Which orbitals give the best lower bound from a few operators: 3 electrons in 3 orbitals of Cr(SH)Cl₂

Cr(SH)Cl₂, trigonal planar at the metal. Bond lengths in Å: Cr–S 2.28. We keep 3 electrons in 3 localized ROHF/def2-SVP orbitals of the doublet, and freeze the other 72. Filled in the mean field: 1 = σ(Cr–S). Half filled: 2 = dxy(Cr). Empty: 3 = σ*(Cr–S).

Let a_p and b_p remove an up and a down electron from orbital p, and E_pq = a_p†a_q + b_p†b_q. Then H = Σ h_pq E_pq + ½ Σ (pq|rs) (E_pq E_rs − δ_qr E_ps) is defined by these rounded integrals, with h_pq = h_qp and (pq|rs) = (qp|rs) = (rs|pq). Any others are set to zero. That can drop small repulsion integrals, apart from their mean field, which we add to h. With that and the rounding, this H is only a model of the active space. Energies are in millihartree.
h11 = −1490, h22 = −1414, h33 = −1020, h13 = −74
(11|11) = 522, (11|22) = 362, (11|33) = 342, (22|22) = 822, (22|33) = 514, (33|33) = 398
(12|12) = 6, (13|13) = 68, (23|23) = 13
(11|13) = −47, (22|13) = 125, (22|23) = −5, (33|13) = 54, (33|23) = −3
(12|23) = 7

E₀ is the lowest energy of this finite-basis H for N↑ = 2 up and N↓ = 1 down electrons. Write u_p = a_p†a_p and d_p = b_p†b_p for the occupations. ⟨H⟩ is linear in the moments, the expectation values of normal-ordered products, which make up the reduced density matrices (RDMs). As H is real, we can take the state to be real, so that a product and its adjoint have the same moment. Minimizing ⟨H⟩ over all values of the moments that meet a chosen set of necessary conditions is a semidefinite program, and gives a lower bound (the variational 2-RDM method, or bootstrap).

The N-representability conditions that we impose are:
- Sum rules: ⟨(N↑ − 2)X⟩ = ⟨(N↓ − 1)X⟩ = 0, where X is 1, a_p†a_q or b_p†b_q.
- Box bounds: a product of occupations has a moment between 0 and 1, and any other moment is within ±0.5.
- ⟨A†A⟩ ≥ 0 for each single operator A that is a product of one or two creators or annihilators.
- The square O†O has ⟨O†O⟩ ≥ 0 for every real combination O of the operators in a chosen basis, so that their moment matrix ⟨A†B⟩ is positive semidefinite. It has a block for each way of changing N↑ and N↓: a†a (with b†b and 1), a†b, b†a, aa, ba, bb, a†a†, a†b†, b†b†, a, b, a† and b†. Complete blocks give the P (pair), Q (hole pair) and G (particle–hole) conditions.

This H is small enough to diagonalize, so we do that first. To make a trial state, we take the main kets of the exact lowest state, and optimize and round their amplitudes. This trial state, which we don't normalize, gives an upper bound. In its kets, pq creates the singlet pair a_p†b_q† + a_q†b_p†, pp creates a_p†b_p†, and a lone p creates a_p†.
ψ = 200|11 2⟩ − 13|33 2⟩ − 4|12 3⟩
Its energy is U ≈ −3158.475, and its correlation energy, counted from its first ket, is 4.5. The orbitals hold 1.99, 1.00 and 0.01 electrons. By the gap we mean U minus the lower bound, and by a gain or loss a rise or fall of the lower bound. We also solve with complete blocks beforehand, and use that bound and E₀ to judge our progress and decide when to stop.

We start with an empty basis. The bound is then −3831.

A complete block is the same condition in any orbitals, but a few operators are not, and nor are the box bounds. We add up to 16 operators in these orbitals, and then start again in atom-centred orbitals that span the same space. To set that budget, we made a first run in each set of orbitals, not shown here. Each could go past 16 operators while its gap was still large, but had to stop once it had 28 or more. They added 16 and 21 respectively. We took the smallest number, but at least 16. At each step we look for single operators or small groups that would rule out the current minimizer, and shortlist them, mainly by cheap estimates that use ψ. We try each candidate by solving again, and keep the one that raises the bound most per operator. Those that we show or work through are picked afterwards: the winner, and a sample that favours large gains and violations. Choices are made before rounding, and ties or very near ties are broken arbitrarily. Gains, losses and computed bounds follow from the rounded gaps, so a very small gain or loss shows as zero. Moments, matrix entries, weights and other diagnostics are each rounded from unrounded values, so they can disagree in the last digits, or show as zero when small. Numbers are computed in floating point unless they are called proved. Proved bounds are rounded outwards, and the windows between them come from the printed numbers, as do percentages. By the minimizer we mean the optimal moments, taken near their analytic centre if they aren't unique.

In tables, O combines the new operators, and perhaps some already in the basis, so that its square has a negative average at the minimizer.

Steps 1 to 5, showing only what we keep:
step | gap | add | O | ⟨O†O⟩ | in ψ | gain
1 | 673 | a1†b1†, a1†b3†, a3†b1† | a1†b1† − 0.9 a3†b1† − 0.8 a1†b3† | −3.7 | <0.01 | 382
2 | 290.5 | a3†b3† | a1†b1† + 0.4 a3†b3† | −0.24 | 0.11 | 67.8
3 | 222.7 | a1†b2†, a2†b1†, a2†b3†, a3†b2† | a1†b2† + 0.8 a2†b1† + 0.8 a2†b3† + 0.7 a3†b2† | −4.3 | 0.44 | 171.9
4 | 50.8 | a2†b2† | a2†b2† − 0.6 a3†b2† | −0.84 | 0.36 | 33.6
5 | 17.21 | a1†b2, a3†b2 | a1†b2 − a3†b2 | −0.28 | 0 | 9.58

The dual solution is a certificate: it writes ⟨H⟩ as the bound plus nonnegative terms, such as weighted squares. A term's slack is its value in ψ, so the slacks add up to the gap and show where the bound, or ψ, falls short. In a tight certificate, an operator's square can therefore have a large weight only if the operator nearly annihilates ψ. A certificate's split into squares isn't unique, so squares that we quote in different places can come from different splits.

Step 6. The gap is 7.63. We try 22 candidates, and show 6.
Slack in each block or other part of the certificate, leaving out any that rounds to zero: box bounds 5.0, single operators 0.1, a†b† 2.5.
Terms with most slack, taking at most one from each block: 10(0.5 − ⟨b2†b3⟩) has 5.0; the square of a2†b2† + 0.88 a2†b3† + 0.28 a1†b1† + 0.21 a1†b3† + … with weight 77 has 1.1.
The off-diagonal moments that lower the minimizer's energy most, relative to ψ, are ⟨u2b2†b3⟩ = 0.50 (0.00 in ψ; coefficient −10 in ⟨H⟩, counting every term with this moment), ⟨a1†a3⟩ = 0.049 (0.020 in ψ; coefficient −148 in ⟨H⟩), ⟨u2b1†b3⟩ = −0.013 (−0.001 in ψ; coefficient 250 in ⟨H⟩) and ⟨d1a1†a3⟩ = 0.048 (0.020 in ψ; coefficient −94 in ⟨H⟩).
add | O | ⟨O†O⟩ | in ψ | gain
d2, b2†b3 | d2 − b2†b3 | −1.0 | <0.01 | 4.97
b3†b2, d3 | b3†b2 − d3 | −1.0 | <0.01 | 4.97
a3†b3 | a3†b2 − a3†b3 | −1.0 | 0 | 4.99
b2a1, b3a1 | b2a1 − b3a1 | −1.0 | <0.01 | 4.99
b1†b2†, b1†b3† | b1†b2† + b1†b3† | −1.0 | <0.01 | 4.97
b2, b3 | b2 − b3 | −1.0 | <0.01 | 4.97
We keep a3†b3, which flips the spin in σ*(Cr–S).

If a square averages to −v at the minimizer, forcing it up to zero should raise the bound by about kv²/2, where k is its stiffness. A new operator often gains more than that, since it allows other squares too. One extra solve gives the stiffness of every square: 1/k = gᵀ(∇²Φ)⁻¹g, where g is the gradient of that average with respect to the independent moments, and Φ = −μ Σ log det is the interior-point solver's barrier, summed over the blocks and scalar inequalities, at the central path's point with μ = gap/200. These estimates can be a poor guide, so we leave them out at steps where box bounds account for much of the gap, and out of a step's table, or its set of worked examples, if that has an estimate far above the gap.

Step 7. The gap is 2.640. We try 22 candidates, and show 7.
Terms with most slack: the square of a2†b2† + 0.26 a1†b1† + 0.19 a1†b3† − 0.17 a2†b3† + … with weight 135 has 1.1.
add | lowest eigenvector of the enlarged matrix | eigenvalue −v | eigenvector's square in ψ | k | kv²/2 | gain
a2†a3, b2†b3 | 0.7 b2†b3 + 0.7 a2†a3 | −0.077 | 0.0024 | 680 | 2.0 | 1.296
a3†a2, b2†b3 | b2†b3 + 0.08 a3†a2 | −0.0042 | 0.011 | 18000 | 0.16 | 0.228
a2†b2 | 0.7 a2†b2 − 0.7 a3†b3 + 0.06 a3†b2 + … | −0.082 | 0.0002 | 570 | 1.9 | 1.438
a2†b3 | 0.7 a2†b3 − 0.7 a3†b2 − 0.06 a3†b3 + 0.04 a1†b2 | −0.082 | 0 | 530 | 1.8 | 1.371
b1a1, b3a3 | b3a3 + 0.07 b1a1 | −0.0023 | 0.00002 | 210000 | 0.56 | 0.553
b3a1, b2a2 | 0.8 b3a1 − 0.6 b2a2 | −0.0029 | 0 | 100000 | 0.42 | 0.378
b3a2, b2a3 | 0.7 b3a2 + 0.7 b2a3 | −0.079 | 0.0023 | 570 | 1.8 | 1.293
We keep a2†b2, which flips the spin in dxy(Cr). The new certificate has a2†b2 in the square of a2†b2 − 0.83 a3†b3 + 0.13 a3†b2 − 0.04 a1†b2, with weight 14, and its cross terms with a2†b2 supply 23 of the coefficient 26 of ⟨a2†b3†b2a3⟩ in ⟨H⟩.

Step 8. The gap is 1.202. We try 17 candidates, and show 8.
Slack by part: single operators 0.09, a†b 0.01, a†b† 1.10.
Terms with most slack: the square of a2†b2† + 0.3 a1†b1† + 0.19 a1†b3† + 0.11 a3†b1† + … with weight 246 has 0.62.
(a) The minimizer has ⟨a2†b2†b3a3⟩ = −0.043 (0.00 in ψ; coefficient 26 in ⟨H⟩), ⟨d2⟩ = 0.00, ⟨d3⟩ = 0.00, ⟨u2d3⟩ = 0.00 and ⟨u3d2⟩ = 0.00. For O = a2†b3 − a3†b2,
⟨O†O⟩ = [⟨d3⟩ − ⟨u2d3⟩] + [⟨d2⟩ − ⟨u3d2⟩] + 2⟨a2†b2†b3a3⟩ = 0.000 + 0.000 − 0.086 = −0.086, against 0 in ψ.
Adding a2†b3 would give the enlarged matrix the lowest eigenvalue −0.043, whose eigenvector's square has stiffness 620, which suggests a gain of 0.57. It gains 0.530.
(b) The minimizer has ⟨u3⟩ = 0.01, ⟨u2u3⟩ = 0.00 and ⟨d2d3⟩ = 0. For O = a2†a3 + b3†b2,
⟨O†O⟩ = [⟨u3⟩ − ⟨u2u3⟩] + [⟨d2⟩ − ⟨d2d3⟩] + 2⟨a2†b2†b3a3⟩ = 0.010 + 0.000 − 0.086 = −0.076, against 0.0008 in ψ.
Adding a2†a3 and b3†b2 would give eigenvalue −0.041 and stiffness 670, so we expect 0.56. They gain 0.504.
Gains from other candidates: u1, a1†a3 and b3†b1 → 0.544; a2†a1 and b1†b2 → 0.033; b1a1 and b3a3 → 0.271; b3a1 and b2a2 → 0.083; b2a2 and b3a3 → 0.468; b1a3 and b3a3 → 0.030.
We keep a2†b3, which moves an electron from σ*(Cr–S) to dxy(Cr) and flips its spin. Since a2†b3 takes an electron from the nearly empty σ*(Cr–S), it nearly annihilates ψ, and its square averages to about 0 there. The new certificate has a2†b3 in the square of a3†b2 − 0.25 a3†b3 − 0.19 a1†b2 − 0.04 a2†b3 + …, with weight 314, and its cross terms with a2†b3 supply 24 of the coefficient 26 of ⟨a2†b2†b3a3⟩ in ⟨H⟩.

Step 9. The gap is 0.672. We try 14 candidates, and show 8.
Terms with most slack: the square of a1†b2† − 0.16 a2†b1† + 0.07 a1†b3† + 0.05 a3†b2† + … with weight 94 has 0.48.
add | eigenvector | −v | in ψ | k | kv²/2 | gain
a1†a3, b3†b2 | 0.8 b3†b2 − 0.6 a1†a3 | −0.00030 | 0.0020 | 200 | <0.001 | 0.000
a3†a1, b1†b3 | b1†b3 + 0.07 a3†a1 | −0.0025 | 0.00004 | 290000 | 0.91 | 0.573
a1†b1 | 0.8 a1†b1 + 0.6 a2†b2 − 0.09 a3†b3 − 0.07 a1†b2 + … | −0.00078 | 0.000008 | 420000 | 0.13 | 0.121
a1†b3 | 0.8 a3†b2 + 0.6 a1†b3 + 0.1 a3†b3 − 0.09 a1†b2 + … | −0.0031 | 0.0015 | 210 | 0.001 | 0.004
a1†b3, a3†b1 | 0.8 a1†b3 + 0.6 a3†b2 + 0.2 a2†b2 + 0.07 a3†b3 + … | −0.0058 | 0.00002 | 230 | 0.004 | 0.661
b1a1, b1a3 | b1a3 − 0.05 b1a1 | −0.0025 | 0.00091 | 260000 | 0.81 | 0.509
b1a1, b3a3 | b3a3 + 0.07 b1a1 | −0.0025 | 0.00004 | 290000 | 0.91 | 0.574
b2a1, b3a3 | 0.8 b2a1 − 0.6 b3a3 | −0.0028 | 0.0018 | 200 | 0.001 | 0.001
We keep a1†b3 and a3†b1. To see why a1†b3 and a3†b1 go together, note that a1†b3|33 2⟩ = −a3†b1|11 2⟩. These kets have amplitudes −13 and 200 in ψ, so they cancel in a1†b3 − 0.065 a3†b1. Its square averages to 0 in ψ, against 0.0042 for a1†b3 alone. The new certificate has a3†b1 in the square of a1†b3 + 0.08 a3†b3 − 0.06 a3†b1 + …, with weight 872, and its cross terms with a3†b1 supply 110 of the coefficient 136 of ⟨a1†b1†b3a3⟩ in ⟨H⟩.

With 16 operators added, the bound is −3158.486 and the gap is 0.011.

The sum-of-squares certificate for the conditions that we chose, rounded to rational numbers and verified in exact arithmetic, proves E₀ ≥ −3158.487. These are some of its main squares:
weight | operator | slack
853 | a1†b3 + 0.07 a3†b3 − 0.06 a3†b1 + … | 0.002
372 | a2†b1† + 0.18 a2†b3† − 0.03 a1†b1† + … | 0.003
238 | a1†b1† − 0.59 a3†b1† − 0.16 a2†b2† + 0.06 a3†b3† + … | 0.002
Since a1†b3 puts an electron into the nearly full σ(Cr–S), it nearly annihilates ψ, and its square averages to only 0.0042 there.
Note that a1†b1†|33 2⟩ = a3†b3†|11 2⟩. These kets have amplitudes −13 and 200 in ψ, so they cancel in a1†b1† + 0.065 a3†b3†. Its square averages to 0 in ψ, against 0.0042 for a1†b1† alone.

With the trial state, we have proved −3158.487 ≤ E₀ ≤ −3158.475, a window of 0.012, or 0.27% of ψ's correlation energy. Our earlier diagonalization gave E₀ ≈ −3158.484, so the lower bound is off by 0.003 and the upper by 0.009.

Now take atom-centred orbitals. In terms of the first set of orbitals χ, they are:
1 = sd(Cr→S) ≈ 0.47χ1 + 0.88χ3
2 = sp(S→Cr) ≈ 0.88χ1 − 0.47χ3
3 = dxy(Cr) ≈ χ2
The integrals are rounded afresh, so E₀ may change a little:
h11 = −1183, h22 = −1326, h33 = −1415, h12 = −236, h13 = −1
(11|11) = 484, (11|22) = 288, (11|33) = 584, (22|22) = 543, (22|33) = 292, (33|33) = 822
(12|12) = 15, (13|13) = 17, (23|23) = 2
(11|12) = 13, (11|13) = −2, (22|12) = 41, (33|12) = 8, (33|13) = −4, (33|23) = 2

As before, we first diagonalize H, solve with complete blocks, and make a trial state:
ψ = 200|22 3⟩ + 120|12 3⟩ + 47|11 3⟩ + 4|13 2⟩
Its energy is U ≈ −3158.571, and its correlation energy, counted from the determinant of its most occupied natural orbitals, is 4.7. The orbitals hold 0.46, 1.54 and 1.00 electrons.

With the same starting basis, the bound is −3491.

Step 1. The gap is 332. We try 22 candidates, and show 10.
(a) The minimizer has ⟨d2a1†a2⟩ = −0.5 (0.34 in ψ; coefficient 82 in ⟨H⟩), ⟨a1†b2†b1a2⟩ = −0.5 (0.20 in ψ; coefficient 30 in ⟨H⟩), ⟨u1b1†b2⟩ = 0.5 (0.08 in ψ; coefficient 26 in ⟨H⟩), ⟨u1⟩ = 0, ⟨u2⟩ = 1, ⟨u1d1⟩ = 0, ⟨u1d2⟩ = 0, ⟨u2d2⟩ = 1 and ⟨a1†a2⟩ = 0.5. For O = b2†a1 − b2†a2 + 0.7 b1†a1,
⟨O†O⟩ = [⟨u1⟩ − ⟨u1d2⟩] + [⟨u2⟩ − ⟨u2d2⟩] + 0.49[⟨u1⟩ − ⟨u1d1⟩] − 2[⟨a1†a2⟩ − ⟨d2a1†a2⟩] − 1.4⟨u1b1†b2⟩ + 1.4⟨a1†b2†b1a2⟩ = 0.00 + 0.00 + 0.00 − 2.00 − 0.70 − 0.70 = −3.40, against 0.33 in ψ.
Adding b1†a1, b2†a1 and b2†a2 would constrain ⟨u1b1†b2⟩, ⟨a1†b2†b1a2⟩, ⟨d2a1†a2⟩ and ⟨a1†a2⟩, whose box-bound terms have slack 23 + 21 + 18 + 16 = 78. They gain 99.
(b) The minimizer has ⟨d2a1†a2⟩ = −0.5 (0.34 in ψ; coefficient 82 in ⟨H⟩) and ⟨a1†b2†b1a2⟩ = −0.5 (0.20 in ψ; coefficient 30 in ⟨H⟩). For A = a1†b2†, B = a2†b2† and C = a2†b1†,
⟨A†A⟩ = 1 − ⟨u1⟩ − ⟨d2⟩ + ⟨u1d2⟩ = 0
⟨A†B⟩ = −⟨a1†a2⟩ + ⟨d2a1†a2⟩ = −1, ⟨B†B⟩ = 1 − ⟨u2⟩ − ⟨d2⟩ + ⟨u2d2⟩ = 0
⟨A†C⟩ = ⟨a1†b2†b1a2⟩ = −0.5, ⟨B†C⟩ = −⟨b1†b2⟩ + ⟨u2b1†b2⟩ = −0.5, ⟨C†C⟩ = 1 − ⟨u2⟩ − ⟨d1⟩ + ⟨u2d1⟩ = 0
So O = A + B + 0.7C has ⟨O†O⟩ = −3.4, against 0.33 in ψ.
Adding a1†b2†, a2†b1† and a2†b2† would constrain ⟨b1†b2⟩, ⟨a1†b2†b1a2⟩, ⟨d2a1†a2⟩ and ⟨a1†a2⟩, whose box-bound terms have slack 27 + 21 + 18 + 16 = 82. They gain 99.
Gains from other candidates: a2†a1 and d3 → 33; a1†b1 and a2†b1 → 28; a1†b3 and a2†b3 → 33; a2†b1 and a2†b2 → 28; b2†a1 and b2†a2 → 56; b2†a1, b2†a2 and b2†a3 → 60; b2†a1 and b2†a3 → 4; a1†b2† and a2†b2† → 56.
We keep b1†a1, b2†a1 and b2†a2. The operator b1†a1 + 1.9 b2†a1 puts an electron into the bonding combination of sd(Cr→S) and sp(S→Cr), φ1 + 1.9φ2 (where φ_p is orbital p), which already holds 1.00 down electrons. So its square averages to only 0.015 in ψ, against 0.21 for b1†a1 alone. The new certificate has b1†a1 in the square of b2†a1 + 0.63 b1†a1 − 0.51 b2†a2, with weight 47, and its cross terms with b1†a1 supply all of the coefficient 30 of ⟨a1†b2†b1a2⟩ in ⟨H⟩.

Step 2. The gap is 233.4. We try 22 candidates, and show 11.
Terms with most slack: 302(0.5 − ⟨b1†b2⟩) has 27; 30(0.5 + ⟨a1†b1†b2a2⟩) has 19; 34(0.5 + ⟨a1†b1†b3a3⟩) has 17.
(a) The minimizer has ⟨a1†a3⟩ = 0.5 (0.00 in ψ; coefficient −2 in ⟨H⟩), ⟨d2a1†a3⟩ = −0.5 (0.00 in ψ; coefficient 0 in ⟨H⟩), ⟨u1⟩ = 0, ⟨u3⟩ = 1, ⟨u1d2⟩ = 0 and ⟨u3d2⟩ = 1. For O = b2†a1 − b2†a3,
⟨O†O⟩ = [⟨u1⟩ − ⟨u1d2⟩] + [⟨u3⟩ − ⟨u3d2⟩] − 2[⟨a1†a3⟩ − ⟨d2a1†a3⟩] = 0.00 + 0.00 − 2.00 = −2.00, against 0.26 in ψ.
Adding b2†a3 would constrain ⟨d2a1†a3⟩ and ⟨a1†a3⟩, whose box-bound terms have slack 1 + 1 = 2. It gains 4.0.
(b) The minimizer has ⟨u2⟩ = 1, ⟨u1u2⟩ = 0 and ⟨a1†a2⟩ = 0.5. For O = a2†a1 − 0.4 u2,
⟨O†O⟩ = [⟨u1⟩ − ⟨u1u2⟩] + 0.16⟨u2⟩ − 0.8⟨a1†a2⟩ = 0.00 + 0.16 − 0.40 = −0.24, against 0.023 in ψ.
Adding a2†a1 and u2 would constrain ⟨a1†a2⟩, whose box-bound term has slack 15. They gain 62.6.
(c) The minimizer has ⟨d2⟩ = 1 (0.78 in ψ), ⟨b1†b2⟩ = 0.5 (0.41 in ψ; coefficient −472 in ⟨H⟩), ⟨d1⟩ = 0, ⟨d3⟩ = 0, ⟨d1d3⟩ = 0, ⟨d2d3⟩ = 0 and ⟨d3b1†b2⟩ = 0. For O = b2†b3† + 0.4 b1†b3†,
⟨O†O⟩ = [1 − ⟨d2⟩ − ⟨d3⟩ + ⟨d2d3⟩] + 0.16[1 − ⟨d1⟩ − ⟨d3⟩ + ⟨d1d3⟩] + 0.8[⟨d3b1†b2⟩ − ⟨b1†b2⟩] = 0.00 + 0.16 − 0.40 = −0.24, against 0.019 in ψ.
Adding b1†b3† and b2†b3† would constrain ⟨b1†b2⟩, whose box-bound term has slack 27. They gain 63.8.
Gains from other candidates: d1 and b1†b2 → 63.8; a1†b1 and a3†b3 → 17.0; a1†b3 and a3†b1 → 17.0; b1†a2 → 39.0; a3a1 and a3a2 → 63.5; b1a1 and b3a3 → 17.0; b3a1, b1a3 and b3a3 → 25.0; a1†b2† and a3†b2† → 4.0.
We keep b1†a2, which moves an electron from sp(S→Cr) to sd(Cr→S) and flips its spin. The operator b1†a2 − 1.8 b1†a1 takes an electron from the antibonding combination of sp(S→Cr) and sd(Cr→S), φ2 − 1.8φ1, which holds only 0.004 up electrons. So its square averages to only 0.0046 in ψ, against 0.57 for b1†a2 alone. The new certificate has b1†a2 in the square of b2†a2 − 0.65 b2†a1 + 0.39 b1†a2 − 0.35 b1†a1, with weight 59, and its cross terms with b1†a2 supply 16 of the coefficient 26 of ⟨d1a1†a2⟩ in ⟨H⟩.

Step 3. The gap is 194.4. We try 22 candidates, and show 7.
Off the diagonal, the energy is lowered most by ⟨b1†b2⟩ = 0.5 (0.41 in ψ; coefficient −472 in ⟨H⟩), ⟨a1†a2⟩ = 0.5 (0.42 in ψ; coefficient −472 in ⟨H⟩) and ⟨a1†b1†b3a3⟩ = −0.5 (0.00 in ψ; coefficient 34 in ⟨H⟩).
add | O | ⟨O†O⟩ | in ψ | gain
a1†a3, a2†a3 | a2†a3 + 0.5 a1†a3 | −0.29 | 0.007 | 71.2
a2†a1, u2 | a2†a1 − 0.4 u2 | −0.24 | 0.023 | 57.3
a1†b3, a3†b1 | a1†b3 − a3†b1 | −1.0 | 0 | 17.0
b3†a1 | b3†a1 + 0.9 b1†a1 | −0.79 | 0.40 | 2.0
b3†a3 | b1†a1 + b2†a2 − 0.8 b3†a3 | −0.85 | 0.64 | 7.4
a3a1, a3a2 | a3a1 − 0.5 a3a2 | −0.29 | 0.007 | 71.2
b1†b3†, b2†b3† | b2†b3† + 0.5 b1†b3† | −0.29 | 0.006 | 50.9
We keep a1†a3 and a2†a3. The operator a1†a3 + 1.8 a2†a3 puts an electron into the bonding combination of sd(Cr→S) and sp(S→Cr), φ1 + 1.8φ2, which already holds 1.00 up electrons. So its square averages to only 0.018 in ψ, against 0.76 for a1†a3 alone. The new certificate has a1†a3 in the square of a2†a3 + 0.68 a1†a3, with weight 266.

Step 4. The gap is 123.2. We try 22 candidates, and show 12.
Slack by part: box bounds 88, single operators 27, a†a 5, b†a 3.
Terms with most slack: 34(0.5 + ⟨a1†b1†b3a3⟩) has 17; 34(0.5 + ⟨a1†b3†b1a3⟩) has 17; 157(0.5 − ⟨u3b1†b2⟩) has 14.
(a) The minimizer has ⟨d3⟩ = 0.11 (0.00 in ψ), ⟨d2⟩ = 0.89 (0.78 in ψ), ⟨b1†b2⟩ = 0.5 (0.41 in ψ; coefficient −472 in ⟨H⟩), ⟨d1⟩ = 0, ⟨d1d3⟩ = 0, ⟨d2d3⟩ = 0 and ⟨d3b1†b2⟩ = 0. For O = b2†b3† + 0.5 b1†b3†,
⟨O†O⟩ = [1 − ⟨d2⟩ − ⟨d3⟩ + ⟨d2d3⟩] + 0.25[1 − ⟨d1⟩ − ⟨d3⟩ + ⟨d1d3⟩] + [⟨d3b1†b2⟩ − ⟨b1†b2⟩] = 0.00 + 0.22 − 0.50 = −0.28, against 0.006 in ψ.
Adding b1†b3† and b2†b3† would constrain ⟨b1†b2⟩, whose box-bound term has slack 11. They gain 41.7.
(b) The minimizer has ⟨a1†a3⟩ = 0.5 (0.00 in ψ; coefficient −2 in ⟨H⟩), ⟨d2a1†a3⟩ = −0.5 (0.00 in ψ; coefficient 0 in ⟨H⟩), ⟨u1⟩ = 0.39, ⟨u3⟩ = 0.89, ⟨u1d2⟩ = 0.28 and ⟨u3d2⟩ = 0.89. For O = a1†b2† + 0.9 a3†b2†,
⟨O†O⟩ = [1 − ⟨u1⟩ − ⟨d2⟩ + ⟨u1d2⟩] + 0.81[1 − ⟨u3⟩ − ⟨d2⟩ + ⟨u3d2⟩] + 1.8[⟨d2a1†a3⟩ − ⟨a1†a3⟩] = 0.00 + 0.09 − 1.80 = −1.71, against 0.19 in ψ.
Adding a1†b2† and a3†b2† would constrain ⟨d2a1†a3⟩ and ⟨a1†a3⟩, whose box-bound terms have slack 1 + 1 = 2. They gain 4.0.
Gains from other candidates: d1 → 2.0; b1†b3 → 8.0; d2 → 0.0; b3†b1 → 15.0; d3 → 3.2; a1†b3 and a3†b1 → 17.0; b2†a3 → 4.0; b3†a3 → 1.2; b1a3 and b2a3 → 46.1; b1 and b2 → 41.7.
We keep b1a3 and b2a3. The operator b2a3 − 1.9 b1a3 takes an electron from the antibonding combination of sp(S→Cr) and sd(Cr→S), φ2 − 1.9φ1, which holds only 0.004 down electrons. So its square averages to only 0.019 in ψ, against 0.78 for b2a3 alone. The new certificate has b2a3 in the square of b1a3 − 0.55 b2a3, with weight 199.

Step 5. The gap is 77.1. We try 28 candidates, and show 14.
Slack by part: box bounds 58, single operators 10, a†a 3, b†a 5, ba 1.
(a) The minimizer has ⟨a1†b1†b3a3⟩ = −0.5 (0.00 in ψ; coefficient 34 in ⟨H⟩), ⟨u1b1†b3⟩ = 0.5 (0.00 in ψ; coefficient −4 in ⟨H⟩), ⟨d3a1†a3⟩ = 0.5 (0.00 in ψ; coefficient −8 in ⟨H⟩), ⟨u1d1⟩ = 0, ⟨u1d3⟩ = 0.12 and ⟨u3d3⟩ = 0. For O = b1a1 + b3a3 − 0.9 b3a1,
⟨O†O⟩ = ⟨u1d1⟩ + ⟨u3d3⟩ + 0.81⟨u1d3⟩ + 2⟨a1†b1†b3a3⟩ − 1.8⟨u1b1†b3⟩ − 1.8⟨d3a1†a3⟩ = 0.00 + 0.00 + 0.10 − 1.00 − 0.90 − 0.90 = −2.70, against 0.03 in ψ.
Adding b1a1, b3a1 and b3a3 would constrain ⟨a1†b1†b3a3⟩, ⟨a1†b3†b1a3⟩, ⟨u3b1†b3⟩, ⟨d3a1†a3⟩ and 3 more, whose box-bound terms have slack 17 + 17 + 4 + 3 + 5 = 46. They gain 43.1, and separately they gain 2.0, 11.6 and 6.0.
(b) The minimizer has ⟨u3b1†b3⟩ = 0.5 (0.00 in ψ; coefficient −8 in ⟨H⟩) and ⟨u3d1⟩ = 0.20. For O = b3a3 − 0.8 b1a3,
⟨O†O⟩ = ⟨u3d3⟩ + 0.64⟨u3d1⟩ − 1.6⟨u3b1†b3⟩ = 0.00 + 0.13 − 0.80 = −0.67, against 0.14 in ψ.
Adding b3a3 would constrain ⟨u3b1†b3⟩ and ⟨u3b2†b3⟩, whose box-bound terms have slack 4 + 2 = 6. It gains 6.0.
(c) The minimizer has ⟨d1⟩ = 0.20 and ⟨d3⟩ = 0.12. For O = a1†b3 − a3†b1,
⟨O†O⟩ = [⟨d3⟩ − ⟨u1d3⟩] + [⟨d1⟩ − ⟨u3d1⟩] + 2⟨a1†b1†b3a3⟩ = 0.00 + 0.00 − 1.00 = −1.00, against 0 in ψ.
Adding a1†b3 and a3†b1 would constrain ⟨a1†b1†b3a3⟩, whose box-bound term has slack 17. They gain 17.0.
Gains from other candidates: u1 → 0.1; d3 → 3.1; b1†a3 → 0.0; b2†a3 → 3.3; b3†a1 → 0.7; b3†a3 → 0.6; b1a1 → 2.0; b1a1 and b3a3 → 25.0; b3a1 → 11.6; a1†b1† and a3†b3† → 16.5; b1 and b2 → 5.5.
We keep b1a1, b3a1 and b3a3. The new certificate has b1a1 in the square of b1a1 + 0.07 b3a3 + …, with weight 259, and its cross terms with b1a1 supply all of the coefficient 34 of ⟨a1†b1†b3a3⟩ in ⟨H⟩.

Steps 6 to 9, showing only what we keep:
step | gap | add | O | ⟨O†O⟩ | in ψ | gain
6 | 34.0 | b2a1 | b1a1 − b2a1 + 0.6 b2a3 | −0.52 | 0.36 | 13.4
7 | 20.56 | b3a2 | b3a2 + b3a3 | −1.0 | <0.01 | 7.47
8 | 13.09 | b2a2 | b3a3 + 0.6 b2a2 | −0.42 | 0.21 | 2.19
9 | 10.90 | a1†b2, a2†b1 | a2†b1 + 0.2 a1†b2 | −0.024 | 0.0007 | 5.17

With 16 operators added, the bound is −3164.30 and the gap is 5.73.

The sum-of-squares certificate for the conditions that we chose, rounded to rational numbers and verified in exact arithmetic, proves E₀ ≥ −3164.31. These are some of its main squares:
weight | operator | slack
203 | b1a3 − 0.54 b2a3 + 0.08 b3a1 + … | 1.1
152 | b2†a2 − 0.89 b2†a1 + 0.51 b1†a2 − 0.1 b1†a1 | 0.6
138 | a2†a3 + 0.58 a1†a3 | 0.8

With the trial state, we have proved −3164.31 ≤ E₀ ≤ −3158.57, a window of 5.74, or 1.2 times ψ's correlation energy. Our earlier diagonalization gave E₀ ≈ −3158.58, so the lower bound is off by 5.73 and the upper by 0.01.

Each set of orbitals has its own trial state, and complete blocks would leave them gaps of 0.009 and 0.011. So to compare them, we give how far each gap is above that:
operators added, at most | localized orbitals | atom-centred orbitals
0 | 673 | 332
3 | 290.5 | 233.4
6 | 222.7 | 123.2
10 | 17.20 | 77.1
13 | 1.193 | 13.08
16 | 0.002 | 5.72